Thermal correlation of the spin-½ Heisenberg antiferromagnet on the orthogonal-dimer chain at T = 5

The infinite orthogonal-dimer chain has sites A, B, C and D in each cell (x). The bonds are A–B, A–C, A–D(−1), B–C, B–D, C–D and their translates, where a bare letter means cell 0. Each site has Pauli matrices σ = (X, Y, Z), and H is the sum of σᵢ·σⱼ over bonds. Bound ⟨Z₁Z₂⟩, where spin 1 is on A and spin 2 is on B, in any equilibrium state at temperature T = 5 that has all of H's symmetries.

Bounds are rounded outwards (lower ones down, upper ones up), unless marked "about". Gaps come from the printed numbers.

In equilibrium no local operator a can lower the free energy, which gives the energy–entropy balance ⟨a†[H,a]⟩/T ≥ ⟨a†a⟩ ln(⟨a†a⟩/⟨aa†⟩). The right side is convex, and so at least its tangent (1 + t)⟨a†a⟩ − c⟨aa†⟩ whenever c ≥ eᵗ.

Number the nearby sites 3 = C, 4 = D(−1), 5 = D. Then [H, Z₁] = −2iY₁X₂ + 2iX₁Y₂ − 2iY₁X₃ + 2iX₁Y₃ − 2iY₁X₄ + 2iX₁Y₄, and so on. Symmetry, with complex conjugation, reduces the averages needed below to m₁ = ⟨Z₁Z₂⟩, m₂ = ⟨Z₁Z₅⟩, m₃ = ⟨Z₁Z₄⟩, m₄ = ⟨Z₂Z₄⟩ and m₅ = ⟨Z₂Z₃⟩. Each inequality is scaled to whole numbers.

For a lower bound:
a = X₂ − X₁ − iY₁Z₂ + iZ₁Y₂ has ⟨a†a⟩ = 4 − 12m₁, ⟨aa†⟩ = 4 + 4m₁ and ⟨a†[H,a]⟩ = 16 − 60m₁ + 12m₂ − 12m₃ + 12m₄, and with t = 3/2, c = 9/2 gives 14 + 45m₁ + 3m₂ − 3m₃ + 3m₄ ≥ 0.
The positive operator (1 − X₁X₅)(1 − Y₁Y₅) gives 1 − 3m₂ ≥ 0.
The positive operator (1 − X₂X₄)(1 − Y₂Y₄) gives 1 − 3m₄ ≥ 0.
Added with weights 1, 1, 1, these make 16 + 45m₁ − 3m₃ ≥ 0. As no m exceeds 1 in size, m₁ ≥ −19/45, about −0.422.

For an upper bound:
a = X₁X₂ + Y₁Y₂ + Z₁Z₂ has ⟨a†a⟩ = 3 − 6m₁, ⟨aa†⟩ = 3 − 6m₁ and ⟨a†[H,a]⟩ = −12m₁ + 12m₂ − 12m₃ + 12m₄, and with t = 0, c = 1 gives −m₁ + m₂ − m₃ + m₄ ≥ 0.
a = X₂ − X₁ + iY₁Z₂ − iZ₁Y₂ has ⟨a†a⟩ = 4 + 4m₁, ⟨aa†⟩ = 4 − 12m₁ and ⟨a†[H,a]⟩ = −16 − 44m₁ − 4m₂ − 12m₃ − 4m₄ − 16m₅, and with t = 1/2, c = 5/3 gives −19 − 261m₁ − 6m₂ − 18m₃ − 6m₄ − 24m₅ ≥ 0.
Added with weights 4, 1, these make −19 − 265m₁ − 2m₂ − 22m₃ − 2m₄ − 24m₅ ≥ 0. As no m exceeds 1 in size, m₁ ≤ 31/265, about 0.117.

Imposing this for every a on k connected sites, at 12 equally spaced t up to ±1.375, with stationarity and positive density matrices on k + 1 sites, is a semidefinite program. Gaps are relative to the size of a 14-site cluster's uncertified −0.18.
k | shapes of k sites | unknown averages | m₁ ≥ | m₁ ≤ | gap | time
1 | 2 | 3 | −1.000 | 0.334 | 741% | 0.1 s
2 | 3 | 5 | −0.373 | −0.066 | 171% | 0.2 s
3 | 3 | 26 | −0.271 | −0.113 | 88% | 1 s

At k = 3, the range is [−0.667, 0.334] without the balance inequalities, [−0.624, −0.091] with only the negative t, [−0.271, −0.090] with only the positive t, and [−0.277, −0.110] with four t up to ±1.125. Leaving out stationarity changes neither end by as much as 0.001. At other temperatures, with the t spaced to suit, it is [−0.056, −0.044] at T = 20, [−0.121, −0.078] at T = 10, [−0.471, −0.109] at T = 5/2 and [−0.616, −0.051] at T = 5/4.